Which of these steps are valid? Checking proposed lower bounds for the ²S energy of Mn²⁰⁺

In Mn²⁰⁺, N = 5 electrons move around a fixed nucleus of charge Z = 25. In atomic units their nonrelativistic Hamiltonian is H = Σ h_i + Σ 1/r_ij, with h = −½∇² − Z/r and the second sum over the 10 pairs. We bound E, the lowest energy with total spin S = 1/2, orbital angular momentum L = 0 and even parity, in the continuum and not just in a basis set. H conserves those and the z components of S and L, so we fix them all. States and levels of H always mean those of this sector. Working is shown rounded, but the final bounds have been verified in interval arithmetic from the exact integrals. Bounds on E are rounded outwards, and other bounds may be too. Some working uses unrounded values, so its last digits may not match, and a number printed as zero may only be small.

Shells and pairs
The levels of h are −Z²/2n², which is −312.5 for the K shell (1s) and −78.125 for the L shell (2s and 2p). Call everything orthogonal to them external, or X. There h ≥ −Z²/18 = −34.7. The lowest occupation of the shells is K²L³, with a one-electron energy of −(11/8)Z² = −859.375. Its only ²S term comes from the configuration 1s² 2s 2p². Call it Φ. Here are the hydrogenic pair states, with the mean number of pairs that Φ has in each.
pair | number | ⟨r₁₂⟩ | ⟨1/r₁₂⟩
1s² ¹S | 1 | 0.08750 | 15.62
1s2s ¹S | 1/2 | 0.2468 | 5.796
1s2s ³S | 3/2 | 0.2505 | 4.698
1s2p ¹P° | 1 | 0.2043 | 6.497
1s2p ³P° | 3 | 0.2153 | 5.643
2s² ¹S | 0 | 0.3386 | 3.760
2s2p ¹P° | 1/2 | 0.2691 | 4.785
2s2p ³P° | 3/2 | 0.3563 | 3.320
2p² ¹S | 1 | 0.2733 | 5.420
2p² ³P | 0 | 0.2888 | 4.102
2p² ¹D | 0 | 0.2826 | 4.629
The pairs 2s² ¹S and 2p² ¹S have the same symmetry. The element between them is 0.07551 for r₁₂.

The upper bound
Summed over the pairs, the repulsion is 15.62 + (1/2)·5.796 + (3/2)·4.698 + 6.497 + 3·5.643 + (1/2)·4.785 + (3/2)·3.320 + 5.420 = 61.8, so the hydrogenic state has the energy −797.6. With Z − q in place of Z in its orbitals, it has −(11/8)(Z² − q²) + 2.472(Z − q). That is least at q = 0.899, and gives E ≤ −798.6. Hydrogenic orbitals with the separate charges 24.6 for 1s, 23.6 for 2s and 22.6 for 2p, made orthogonal in order of n, give E ≤ −799.5.

A valid lower bound to start from
Bazley's inequality says that 1/r₁₂ ≥ Π(Π r₁₂ Π)⁻¹Π for any projector Π on pair states. For each pair we may choose Π according to where the other electrons are, since that commutes with everything that acts on the pair. Take Π to project on the KK, KL or LL pair states, whichever makes the number of K electrons 2. The resulting Hamiltonian conserves the occupation of the shells. With two K electrons, each pair within the K and L shells keeps a repulsion of 1/⟨r₁₂⟩. The exception is 2s² ¹S with 2p² ¹S, whose 2 × 2 matrix has to be inverted. That gives them 3.147 and 3.899, with −0.8696 between them. All other pairs keep nothing.

Φ keeps a repulsion of 11.43 + (1/2)·4.052 + (3/2)·3.993 + 4.894 + 3·4.646 + (1/2)·3.717 + (3/2)·2.807 + 3.899 = 48.2, which gives an energy of −811.1. Each other occupation that occurs in the sector has a floor under its energy.
occupation | one-electron energy ≥ | lowest term | repulsion kept | floor
K²L²X | −816.0 | 1s² 2s² with 1s² 2p² ¹S | 30.4 | −785.6
K²LX² | −772.6 | 1s² 2s ²S | 19.4 | −753.1
Of the remaining occupations that symmetry doesn't rule out, K²X³ has the lowest floor, −717.7.
So −811.2 ≤ E ≤ −799.5. Here, as exercises, are some proposals for other steps that a proof might take. We set them knowing the answers, and any of them may be wrong on purpose. An operator inequality has to hold in every state, so one test function can refute it, but only an argument can confirm it.

Proposal 1
Replace the repulsion by a simpler function, with 1/r₁₂ ≥ 5.4 − 26r₁₂².
Check: The function 1/r + 26r² is least where r³ = 1/(2·26), or r = 0.268, and there it is 3/2r = 5.60. That has to be at least 5.4, so the step is valid. Summed over the pairs of Φ, the right side has the mean 10·5.4 − 26·0.724 = 35.2, against the 48.2 that Bazley's inequality keeps.

Proposal 2
Turn a pair term into a one-electron term. If there are n 2p electrons, the number of pairs among them is at least n − 1.
Check: There are n(n − 1)/2 pairs. In Φ that is 1, against 1. Completing the square for any real n would need the constant 1.5²/2 = 1.125. But n is a whole number, and n − n(n − 1)/2 is then at most 1, which it reaches at n = 1. So the step is valid.

Proposal 3
Use Onsager's inequality, Σ 1/r_ij ≥ Σ (w∗σ)(r_i) − ½∫σ(w∗σ) − Nw(0)/2 for any charge σ, with w(r) = 1/max(r, 0.13).
Check: This w is at most 1/r. The argument also needs the w-energy of the electrons minus σ to be nonnegative, so the Fourier transform of w must be nonnegative. This w is the potential of a charged sphere, with the transform (4π/k²) sin(0.13k)/(0.13k). That is negative at k = 35, so the argument is false.

Proposal 4
For the pair state ψ = 1s2p ³P°, use 1/r₁₂ ≥ w|ψ⟩⟨ψ| with w = (7/10)⟨1/r₁₂⟩.
Check: Here w = (7/10)·5.643 = 3.95. The sharpest test is the function f = r₁₂ψ, for which the left side is ⟨f|1/r₁₂|f⟩ = ⟨r₁₂⟩ = 0.215 and the right side is w⟨r₁₂⟩² = 0.183. So the step is valid, and follows from Bazley's inequality, which keeps 1/0.2153 = 4.65.

Proposal 5
Use Temple's inequality, E ≥ μ − σ²/(β − μ), where μ and σ² are the mean and variance of H in Φ. For the second level β, take the one-electron energy of K²L²X.
Check: Here μ = −797.6 and σ² = 381. With β = −816.0, the formula gives −776.9. The inequality needs β to be above μ, and no higher than the true second level. The second condition holds, since the repulsion is positive. But the first fails, and the result is above our upper bound, so the step is false. A better β is available. What we have proved is that H is at least −785.6 on the sector's states orthogonal to Φ, so by the min-max principle its second level is at least that. With that β, Temple's inequality gives E ≥ −829.3.

Proposal 6
Use the screened 2p orbitals of charge 22.6, with projector p, in place of the hydrogenic ones. For l = 1, bound the one-electron operator by h ≥ −78.13p − 56(1 − p).
Check: In the screened orbital itself ⟨h⟩ = −77.41, so no harm shows there. But h couples it to other orbitals. Its squared overlap with the true 2p is [4·22.6·25/47.6²]⁵ = 0.9874. In the true orbital the left side is −78.12, and the right side is −78.13·0.9874 − 56·0.0126 = −77.85. So the step is false. To find a valid coefficient, note that h + 56 has one negative level with l = 1, and that the next level of h is −34.72. So the mean of its inverse in the screened orbital is at most G = −0.9874/22.12 + 0.0126/21.28 = −0.04403. Since that is negative, h + 56 ≥ p/G. Any coefficient of p up to −56 + 1/G = −78.72 is therefore valid.

Proposal 7
Raise the floor under external p electrons. Count the p orbitals χ with radial part r² exp(−12r) along with the K and L shells. Then every p orbital orthogonal to all of these has ⟨h⟩ ≥ −19.5.
Check: Made orthogonal to 2p, χ has the weight 0.684 in 3p, at −34.7, and 0.103 in 4p, at −19.5. The combination of those two that is orthogonal to χ has ⟨h⟩ = −(0.103·34.7 + 0.684·19.5)/0.787 = −21.5. So the step is false. In the other direction, an orbital orthogonal to χ has a weight of at most 1 − 0.684 in 3p, and the rest is at −19.5 or above. So ⟨h⟩ ≥ −24.4 is valid.

Proposal 8
Suppose that an outer electron feels the screening potential 2/(r + 0.03). Make its levels exactly solvable, with 2/(r + 0.03) ≥ 0.8/r − 0.014/r².
Check: Multiplied by r²(r + 0.03), this says that 1.20r² − 0.0100r + 0.000420 ≥ 0. That needs 0.0100 to be at most 2√(1.20·0.000420) = 0.0449. So the step is valid. The last term lowers (l + ½)² by 0.028, to 2.22 for l = 1. So the 2p level is at least −(25 − 0.8)²/2(0.5 + √2.22)², or −73.9.